Bounding an observable with 2-RDM conditions: 8 electrons in 6 orbitals of methylglyoxal with the three bonds at C4 each 8° out of plane

Methylglyoxal (C₃H₄O₂, SMILES CC(=O)C=O, with its heavy atoms numbered from the left), with the three bonds at C4 each 8° out of plane. Bond lengths in Å: C4–O5 1.20; C4–H9 1.10. We keep 8 electrons in 6 delocalized RHF/6-31G* orbitals, named by their main parts, and freeze the other 30. Filled in the mean field: 1 = sp(O5), 2 = σ(C4–H9) − p(O5), 3 = π(C4–O5), 4 = σ(C4–H9) + p(O5). Empty: 5 = π*(C4–O5), 6 = σ*(C4–H9).

H = Σ h_pq E_pq + ½ Σ (pq|rs)(E_pq E_rs − δ_qr E_ps), where E_pq = a_p†a_q + b_p†b_q, and a and b annihilate up and down electrons. Our bounds are for this finite model, defined by these rounded integrals, with h_pq = h_qp, (pq|rs) = (qp|rs) = (rs|pq) and all others zero. Repulsion integrals under 15 were replaced by their mean field. All energies are in millihartree.
h11 = −4651, h22 = −3560, h33 = −4064, h44 = −4142, h55 = −3480, h66 = −2488, h12 = −211, h14 = −73, h16 = 32, h24 = 453, h26 = −259, h35 = 572, h46 = −332, h56 = −128
(11|11) = 839, (11|22) = 359, (11|33) = 567, (11|44) = 642, (11|55) = 492, (11|66) = 303, (22|22) = 596, (22|33) = 402, (22|44) = 418, (22|55) = 460, (22|66) = 584, (33|33) = 578, (33|44) = 542, (33|55) = 530, (33|66) = 371, (44|44) = 644, (44|55) = 484, (44|66) = 372, (55|55) = 562, (55|66) = 445, (66|66) = 629
(12|12) = 46, (13|13) = 58, (14|14) = 93, (15|15) = 54, (23|23) = 17, (24|24) = 101, (25|25) = 31, (26|26) = 128, (34|34) = 23, (35|35) = 157, (45|45) = 17, (46|46) = 41, (56|56) = 26
(11|12) = 103, (11|14) = 41, (11|24) = −135, (11|26) = 17, (11|35) = −192, (11|46) = 87, (11|56) = 26, (22|12) = −52, (22|14) = −37, (22|16) = −16, (22|24) = 78, (22|26) = 36, (22|35) = 53, (33|12) = 33, (33|14) = 16, (33|24) = −81, (33|26) = 57, (33|35) = −88, (33|46) = 57, (33|56) = 22, (44|12) = 47, (44|14) = 23, (44|24) = −112, (44|26) = 16, (44|35) = −128, (44|46) = 67, (44|56) = 17, (55|16) = −15, (55|24) = −26, (55|25) = −15, (55|26) = 89, (55|46) = 48, (66|12) = −65, (66|14) = −28, (66|24) = 100, (66|26) = 15, (66|35) = 80, (66|46) = −34, (66|56) = −15
(12|14) = −15, (12|24) = −53, (12|35) = −56, (12|46) = 20, (13|15) = −50, (14|16) = 22, (14|35) = −19, (15|23) = −17, (16|26) = −25, (24|35) = 80, (24|46) = −42, (24|56) = −17, (25|56) = 17, (26|35) = 43, (26|46) = 48, (35|46) = −28

We want two-sided bounds on A = S3·S5, the spin correlation of π(C4–O5) and π*(C4–O5), in the lowest singlet. Which conditions matter for it? The variational 2-RDM (two-electron reduced density matrix) lower bound, or bootstrap, is a semidefinite program. Its unknowns are the one- and two-body moments (expectation values), and it minimizes ⟨H⟩ under conditions that the true state meets. The moments that it finds, the minimizer, need not be those of any state. They can be taken real, and averaged over spin rotations. We start with the sum rules ⟨N⟩ = 8, ⟨E_pq N⟩ = 8⟨E_pq⟩ and ⟨S²⟩ = 0, and with ⟨O†O⟩ ≥ 0 for every O that removes two electrons (the P condition), adds two (Q) or moves one (G). To bound A, we minimize ⟨A⟩ or ⟨−A⟩ instead, with the ceiling ⟨H⟩ ≤ −19182.17, which is just above the energy of the trial state. At each step we try further conditions, going on to larger ones, up to a limit, if none gains much. We shortlist them by their results, and from that list keep the cheapest that narrows the range at least half as much as the best. Tables also give the gain in the energy bound.

For orbital 1, say, α1 = a1†a1, β1 = b1†b1, α1′ = 1 − α1, n1 = E11, m1 = 2 − n1, S1 is its spin, and z1, s1 and d1 project on zero, single and double occupation. A configuration lists the number of electrons in each orbital. We compare with a trial state, here the lowest singlet eigenvector, at −19182.173. Its main configurations, with their weights rounded down, are 222200 95.6%, 220220 2.9%, 202202 0.42%, 212102 0.20%, 211211 0.18%, 221210 0.16%. Numbers are computed in floating point unless they are called proved. Proved bounds are rounded outwards. Unproved energies and gains can be off by 1 in their last digit, as we round them so that they add up. Working uses the printed numbers, an expectation value given without working uses the unrounded moments, and a 0 may be a small number rounded.

The trial state has ⟨A⟩ = −0.00357. Adding λA to H, made Hermitian, would change its energy by λ⟨A⟩ − ½χλ² to second order, with χ = 0.0056 per hartree. So actual states with a small extra energy g can shift ⟨A⟩ by about √(2χg). P, Q and G bound the energy by −19183.694, which is g = 1.524 below the ceiling, and that suggests a range of ±0.00413. Diagonalizing H + λA for all λ shows that actual singlet states within that g shift it by −0.00581 and +0.00282 at most.

Step 1. The range is −0.00958 to 0.00008, a width of 0.00966. We always look at the end that is further from the trial state's value. Here that is the lower end, the minimizer of ⟨A⟩. We show a few of the moments, rounded, in units of 10⁻⁵. We mostly pick ones that differ a lot from the trial state's, or that A or a test below depends on.
moment | meaning | trial state | minimizer
d5 | π*(C4–O5) doubly occupied | 3157 | 3420
z1 | sp(O5) empty | 69 | 88
n5n6 | electrons in π*(C4–O5) times electrons in σ*(C4–H9) | 470 | 2931
S1·S2 | spin correlation of sp(O5) and orbital 2 | −24 | −38
S3·S5 | spin correlation of π(C4–O5) and π*(C4–O5) | −357 | −958
E53 | an electron from π(C4–O5) to π*(C4–O5) | 4404 | 8932
E53n5 | an electron from π(C4–O5) to π*(C4–O5), times electrons in π*(C4–O5) | −1094 | −2131
Against the trial state, the minimizer changes the terms of H that move no electrons by +9.95. Among the others, it saves most on moving an electron from π(C4–O5) to π*(C4–O5) (−2.53), then two electrons from orbital 2 and π(C4–O5) to π*(C4–O5) and σ*(C4–H9) (−2.39), then a pair from orbital 2 to π*(C4–O5) (−1.51).
With K = n5 + n6 electrons excited, ⟨K(K − 1)⟩/⟨K⟩ would be 1 for double excitations alone. It is 1.01 in the trial state and 1.39 in the minimizer, whose excitations come in larger bunches.

In the first two steps we search separately for broken equations ⟨[H, E_pq]⟩ = 0, and may reserve a numbered test for one of them, even if other kinds of test promise more. To find the other numbered tests, we scan thousands of simple inequalities at the minimizer, and pick a few that it breaks, favouring short ones with a large estimated gain.

(1) An eigenstate's energy doesn't change to first order when π*(C4–O5) is rotated into π(C4–O5), so ⟨[H, E35]⟩ = 0. We write out the commutator's largest terms, with the moments as plain numbers, and add the others last.
⟨[H, E35]⟩ = ⟨−696 E53 − 88 E53² − 88 m3 + 44 m3n5 + 282 E53n5 + 266 E53m3 + 176 z3 + …⟩ = −696(0.08932) − 88(−0.34572) − 88(0.07658) + 44(0.14019) + 282(−0.02131) + 266(−0.0216) + 176(0.03174) + 1.071 ≈ −37.412, which is impossible.

(2) An odd number of electrons in orbital 4 leaves a net spin. With Y = m4 − 1 and T = 2 S3 + S4 + 2 S5, Y + 2Tz is odd, so its square is at least 1, and averaging over rotations gives 3Y² + 4T² ≥ 3.
⟨Y²⟩ = ⟨1 − m4 + 2 z4⟩ = 100000 − 828 + 2(122) = 99416
⟨T²⟩ = ⟨3 s3 + ¾ s4 + 3 s5 + 4 S3·S4 + 8 S3·S5 + 4 S4·S5⟩ = 3(1309) + ¾(584) + 3(1318) + 4(5) + 8(−958) + 4(−108) = 243
⟨3Y² + 4T² − 3⟩ = 3(99416) + 4(243) − 300000 = −780, which is impossible. The trial state gives 90.

(3) The spin of orbital 2 can couple to sp(O5) only while that holds one electron, and S1·S2 is −¾ in a singlet and ¼ in a triplet. So S1·S2 ≥ −¾ s1.
⟨¾ s1 + S1·S2⟩ = ¾(33) + (−38) = −13.25, which is impossible. The trial state gives 2.1.

Erdahl's T1 condition is ⟨O†O + OO†⟩ ≥ 0 for any sum O of products of three annihilators. The three-body terms cancel. T2 is like T1, but for products of a creator followed by two annihilators. Braces limit O to some orbitals. Three sets in braces give the orbitals for each of O's three factors. We can ask that a few orbitals have a positive reduced density matrix, with only the electron numbers and spins that the other orbitals can complete. Its higher moments are new unknowns, shared with any other condition on those orbitals. A triangle inequality says that the probabilities of an occupation pattern on three spin orbitals and of its opposite have a nonnegative sum. The Brillouin conditions are ⟨[H, E_pq]⟩ = 0, which holds in any eigenstate.
A condition's cost is its number of Lagrange multipliers: one for an equation or inequality, and r(r + 1)/2 for each spin block with r rows, which makes 2034 for P, Q and G.
To search for good orbitals for a type of condition, we estimate the gains of many choices for the end that we look at, solve with up to three of the most promising, and list the best for that end. Other candidates may just take the orbitals of a numbered test. In all we solve with 14 conditions, and list 9.
condition | cost | energy gain | least ⟨A⟩ | greatest ⟨A⟩ | width
(2) alone | 1 | 0.006 | −0.00947 | 0.00008 | 0.00955
(1) alone | 1 | 0.000 | −0.00812 | −0.00058 | 0.00754
Brillouin conditions | 15 | 0.000 | −0.00808 | −0.00072 | 0.00736
(3) for every choice of orbitals | 30 | 0.028 | −0.00953 | 0.00007 | 0.00960
T2 on {3,5}†{2,6}{3,5} | 172 | 0.123 | −0.00913 | −0.00011 | 0.00902
T1 on {2,4,5,6} | 220 | 0.218 | −0.00882 | −0.00005 | 0.00877
density matrices of {1,2,6}, {2,3,6} and {2,4,6} | 273 | 0.843 | −0.00704 | −0.00075 | 0.00629
T1 on {2,3}{4,6}{2,4,5,6} | 289 | 0.094 | −0.00902 | 0.00003 | 0.00905
all triangle inequalities | 440 | 0.028 | −0.00953 | 0.00007 | 0.00960
The Brillouin conditions close 0% of the energy gap, but 24% of the range. We keep (1) alone.

Step 2. We look at the lower end, the minimizer of ⟨A⟩.
moment | meaning | trial state | minimizer
z2 | orbital 2 empty | 481 | 701
m2n5 | holes in orbital 2 times electrons in π*(C4–O5) | 432 | 2613
n5n6 | electrons in π*(C4–O5) times electrons in σ*(C4–H9) | 470 | 3271
S3·S5 | spin correlation of π(C4–O5) and π*(C4–O5) | −357 | −812
E62E53 | electrons from orbital 2 to σ*(C4–H9) and from π(C4–O5) to π*(C4–O5) | −8367 | −12182
⟨K(K − 1)⟩/⟨K⟩ is 1.46, against 1.01 in the trial state.

(4) An odd number of electrons in sp(O5) and orbital 4 leaves a net spin. With Y = m1 + m4 − 1 and T = S1 − 2 S3 − S4 − 2 S5, Y + 2Tz is odd, so 3Y² + 4T² ≥ 3.
⟨Y²⟩ = ⟨1 − m1 − m4 + 2 z1 + 2 z4 + 2 m1m4⟩ = 100000 − 203 − 1007 + 2(85) + 2(135) + 2(39) = 99308
⟨T²⟩ = ⟨¾ s1 + 3 s3 + ¾ s4 + 3 s5 − 4 S1·S3 − 2 S1·S4 − 4 S1·S5 + 4 S3·S4 + 8 S3·S5 + 4 S4·S5⟩ = ¾(33) + 3(1121) + ¾(738) + 3(1143) − 4(−2) − 2(1) − 4(−2) + 4(−15) + 8(−812) + 4(−129) ≈ 312
⟨3Y² + 4T² − 3⟩ = 3(99308) + 4(312) − 300000 = −828, which is impossible. The trial state gives 113.

(5) This tests the amplitude for moving two electrons from orbitals 2 and 4 to σ*(C4–H9) with the T2 operators u = b2†a2a6, v = b4†a4a6 and w = b6†a2a4, writing (u,v) for ⟨u†v + vu†⟩.
(u,u) = ⟨α2β2′α6 + α2′β2α6′⟩ = ⟨½ m2 − z2 + ⅔ S2·S6⟩ = ½(1739) − 701 + ⅔(−196) ≈ 38
(v,v) = ⟨α4β4′α6 + α4′β4α6′⟩ = ⟨½ m4 − z4 + ⅔ S4·S6⟩ = ½(1007) − 135 + ⅔(−358) ≈ 130
(w,w) = ⟨α2α4β6′ + α2′α4′β6⟩ = ⟨1 − ½ m2 − ½ m4 − ½ n6 + ¼ m2m4 + ¼ m2n6 + ¼ m4n6 + ⅓ S2·S4 + ⅓ S2·S6 + ⅓ S4·S6⟩ = 100000 − ½(1739) − ½(1007) − ½(2319) + ¼(980) + ¼(3211) + ¼(1525) + ⅓(−53) + ⅓(−196) + ⅓(−358) ≈ 98694
(u,v) = ⟨−a2†b4†b2a4⟩ = ⟨⅔ S2·S4⟩ = ⅔(−53) ≈ −35
(u,w) = ⟨−a6†b6†b2a4⟩ = ⟨−½ E62E64⟩ = −½(−6728) = 3364
(v,w) = ⟨a6†b6†b4a2⟩ = ⟨½ E62E64⟩ = ½(−6728) = −3364
For O = 20u − 9v − w, (O,O) = 400(38) + 81(130) + 98694 − 360(−35) − 40(3364) + 18(−3364) = −58088, which is impossible. The trial state gives 7656.

Doublet or quartet limits O to that spin. The stability condition is ⟨[O†, [H, O]]⟩ ≥ 0 for every combination O of the E_pq, which keeps N and S and so can't lower the energy.
We solve with 14 conditions, and list 8.
condition | cost | energy gain | least ⟨A⟩ | greatest ⟨A⟩ | width
(5) alone | 1 | 0.041 | −0.00766 | −0.00059 | 0.00707
(4) alone | 1 | 0.000 | −0.00805 | −0.00058 | 0.00747
Brillouin conditions | 15 | 0.000 | −0.00808 | −0.00072 | 0.00736
quartet T2 on {2,4,5}†{2,6}{5,6} | 45 | 0.074 | −0.00745 | −0.00061 | 0.00684
T1 on {2,4,5,6} | 220 | 0.218 | −0.00722 | −0.00072 | 0.00650
quartet T2 on {1,2,4,6} | 300 | 0.540 | −0.00634 | −0.00073 | 0.00561
T1 on {4,6}{2,4,5}{2,3,5,6} | 480 | 0.276 | −0.00693 | −0.00078 | 0.00615
stability condition | 666 | 0.000 | −0.00812 | −0.00058 | 0.00754
The Brillouin conditions close 0% of the energy gap, and 2% of the range. We keep T1 on {2,4,5,6}.

Step 3. We look at the lower end, the minimizer of ⟨A⟩.
moment | meaning | trial state | minimizer
m3n6 | holes in π(C4–O5) times electrons in σ*(C4–H9) | 473 | 2515
n5n6 | electrons in π*(C4–O5) times electrons in σ*(C4–H9) | 470 | 3011
S2·S6 | spin correlation of orbital 2 and σ*(C4–H9) | −144 | −255
S3·S5 | spin correlation of π(C4–O5) and π*(C4–O5) | −357 | −722
E62E53 | electrons from orbital 2 to σ*(C4–H9) and from π(C4–O5) to π*(C4–O5) | −8367 | −11867
⟨K(K − 1)⟩/⟨K⟩ is 1.43, against 1.01 in the trial state.

(6) An odd number of electrons in sp(O5) and orbital 4 leaves a net spin. With Y = m1 + m4 − 1 and T = S1 + 2 S2 + S4 + 2 S6, Y + 2Tz is odd, so 3Y² + 4T² ≥ 3.
⟨Y²⟩ = ⟨1 − m1 − m4 + 2 z1 + 2 z4 + 2 m1m4⟩ = 100000 − 216 − 914 + 2(87) + 2(116) + 2(28) = 99332
⟨T²⟩ = ⟨¾ s1 + 3 s2 + ¾ s4 + 3 s6 + 4 S1·S2 + 2 S1·S4 + 4 S1·S6 + 4 S2·S4 + 8 S2·S6 + 4 S4·S6⟩ = ¾(41) + 3(464) + ¾(683) + 3(708) + 4(−39) + 2(1) + 4(8) + 4(−110) + 8(−255) + 4(−291) = 293
⟨3Y² + 4T² − 3⟩ = 3(99332) + 4(293) − 300000 = −832, which is impossible. The trial state gives 94.

We solve with 14 conditions, and list 7.
condition | cost | energy gain | least ⟨A⟩ | greatest ⟨A⟩ | width
(6) alone | 1 | 0.006 | −0.00714 | −0.00072 | 0.00642
Brillouin conditions | 15 | 0.008 | −0.00715 | −0.00084 | 0.00631
T1 on {2,5}{2,3,6}{3,5,6} | 181 | 0.093 | −0.00706 | −0.00080 | 0.00626
T1 on {2,3,5,6} | 220 | 0.096 | −0.00704 | −0.00081 | 0.00623
quartet T2 on {1,2,4,6} | 300 | 0.411 | −0.00619 | −0.00094 | 0.00525
stability condition | 666 | 0.000 | −0.00722 | −0.00072 | 0.00650
T2 on {2,3,5}†{2,5}{2,3,5,6} | 786 | 0.197 | −0.00683 | −0.00098 | 0.00585
We keep quartet T2 on {1,2,4,6}.

Step 4. We look at the upper end, the minimizer of ⟨−A⟩. The unit is now 10⁻⁴.
moment | meaning | trial state | minimizer
m2m3 | holes in orbital 2 times holes in π(C4–O5) | 29 | 235
m3n6 | holes in π(C4–O5) times electrons in σ*(C4–H9) | 47 | 309
n5n6 | electrons in π*(C4–O5) times electrons in σ*(C4–H9) | 47 | 323
S3·S5 | spin correlation of π(C4–O5) and π*(C4–O5) | −36 | −9
E42 | an electron from orbital 2 to orbital 4 | −42 | −47
⟨K(K − 1)⟩/⟨K⟩ is 1.71, against 1.01 in the trial state.

(7) This tests the amplitude for moving a pair from π(C4–O5) to π*(C4–O5) with the T2 operators u = E23a3, v = E25a5 and w = n5a2.
(u,u) = ⟨½ m2 + z3 − ½ m2m3⟩ = ½(147) + 300 − ½(235) = 256
(v,v) = ⟨1 − ½ m2 − n5 + d5 + ½ m2n5⟩ = 10000 − ½(147) − 649 + 317 + ½(254) = 9721.5
(w,w) = ⟨n5 + 2 d5⟩ = 649 + 2(317) = 1283
(u,v) = ⟨½ E53²⟩ = ½(−3306) = −1653
(u,w) = 0
(v,w) = ⟨−E52²⟩ = 445
For O = 17u + 3v − w, (O,O) = 289(256) + 9(9721.5) + 1283 + 102(−1653) − 34(0) − 6(445) = −8515.5, which is impossible. The trial state gives 15575.

T2′ extends T2 by letting each of its two squares add its own single annihilators, on any of the same orbitals, to O.
We solve with 12 conditions, and list 6.
condition | cost | energy gain | least ⟨A⟩ | greatest ⟨A⟩ | width
Brillouin conditions | 15 | 0.009 | −0.00612 | −0.00104 | 0.00508
density matrix of {2,5,6} | 91 | 0.246 | −0.00577 | −0.00137 | 0.00440
(7) for every choice of orbitals | 120 | 0.044 | −0.00617 | −0.00100 | 0.00517
T1 on {2,3,5,6} | 220 | 0.133 | −0.00604 | −0.00119 | 0.00485
T1 on {2,3,4,5,6} | 875 | 0.289 | −0.00562 | −0.00163 | 0.00399
T2′ on {2,3,4,5}†{3,5,6}{3,5,6} | 1159 | 0.194 | −0.00587 | −0.00184 | 0.00403
We keep the density matrix of {2,5,6}.

Step 5. We look at the upper end, the minimizer of ⟨−A⟩.
moment | meaning | trial state | minimizer
m3n6 | holes in π(C4–O5) times electrons in σ*(C4–H9) | 47 | 106
n5n6 | electrons in π*(C4–O5) times electrons in σ*(C4–H9) | 47 | 120
S3·S5 | spin correlation of π(C4–O5) and π*(C4–O5) | −36 | −14
E42 | an electron from orbital 2 to orbital 4 | −42 | −47
E64² | a pair from orbital 4 to σ*(C4–H9) | −502 | −565
⟨K(K − 1)⟩/⟨K⟩ is 1.22, against 1.01 in the trial state.

We solve with 18 conditions, and list 10.
condition | cost | energy gain | least ⟨A⟩ | greatest ⟨A⟩ | width
Brillouin conditions | 15 | 0.009 | −0.00570 | −0.00143 | 0.00427
all triangle inequalities | 440 | 0.000 | −0.00577 | −0.00137 | 0.00440
density matrix of {2,3,5,6} | 507 | 0.355 | −0.00491 | −0.00233 | 0.00258
T1 on {5,6}{2,3,4,6}{3,4,5,6} | 510 | 0.006 | −0.00573 | −0.00156 | 0.00417
T1 on {2,3,4,5,6} | 875 | 0.060 | −0.00559 | −0.00172 | 0.00387
T2 on {2,4,5,6}†{3,5}{2,3,5,6} | 1386 | 0.015 | −0.00573 | −0.00185 | 0.00388
T2′ on {2,4,5,6}†{2,5}{3,5,6} | 1695 | 0.012 | −0.00576 | −0.00192 | 0.00384
quartet T2 on {3,4,5,6}†{1,3,4,5,6}{2,3,4,5,6} | 1830 | 0.117 | −0.00547 | −0.00196 | 0.00351
all of T1 | 2695 | 0.232 | −0.00521 | −0.00202 | 0.00319
T2 on {2,4,5,6}†{3,4,5}{2,3,5,6} | 3906 | 0.165 | −0.00553 | −0.00226 | 0.00327
We keep the density matrix of {2,3,5,6}.

Step 6. We look at the lower end, the minimizer of ⟨A⟩.
moment | meaning | trial state | minimizer
n5 | electrons in π*(C4–O5) | 680 | 714
n6 | electrons in σ*(C4–H9) | 187 | 210
S3·S5 | spin correlation of π(C4–O5) and π*(C4–O5) | −36 | −49
E53E64 | electrons from π(C4–O5) to π*(C4–O5) and from orbital 4 to σ*(C4–H9) | 689 | 886
E62E53 | electrons from orbital 2 to σ*(C4–H9) and from π(C4–O5) to π*(C4–O5) | −837 | −1033

We solve with 14 conditions, and list 9.
condition | cost | energy gain | least ⟨A⟩ | greatest ⟨A⟩ | width
Brillouin conditions | 15 | 0.008 | −0.00485 | −0.00239 | 0.00246
density matrix of {1,2,4,6} | 507 | 0.070 | −0.00472 | −0.00250 | 0.00222
T1 on {3,5}{2,4,6}{1,2,4,6} | 543 | 0.007 | −0.00489 | −0.00235 | 0.00254
T2′ on {1,2,6} | 606 | 0.004 | −0.00490 | −0.00234 | 0.00256
stability condition | 666 | 0.000 | −0.00491 | −0.00233 | 0.00258
all of T1 | 2695 | 0.034 | −0.00483 | −0.00245 | 0.00238
quartet T2 | 4095 | 0.083 | −0.00464 | −0.00253 | 0.00211
T2 on {1,2,3,4,5,6}†{1,3,4}{3,5,6} | 6429 | 0.003 | −0.00489 | −0.00241 | 0.00248
T2′ on {2,3,4,5,6} | 10455 | 0.111 | −0.00465 | −0.00272 | 0.00193
We keep the density matrix of {1,2,4,6}.

For comparison, we add whole conditions to P, Q and G in place of ours.
condition | cost | energy gap | width | width with the Brillouin conditions too
all of T1 | 2695 | 0.519 | 0.00523 | 0.00357
all of T2′ | 30201 | 0.025 | 0.00112 | 0.00073

For the conditions that we kept, the Lagrange multipliers write A and −A as constants plus terms with nonnegative expectation values (sum-of-squares certificates, too long to print). Rounding them and the trial state, checking in exact arithmetic and rounding the result outwards proves −0.00473 ≤ ⟨A⟩ ≤ −0.00250.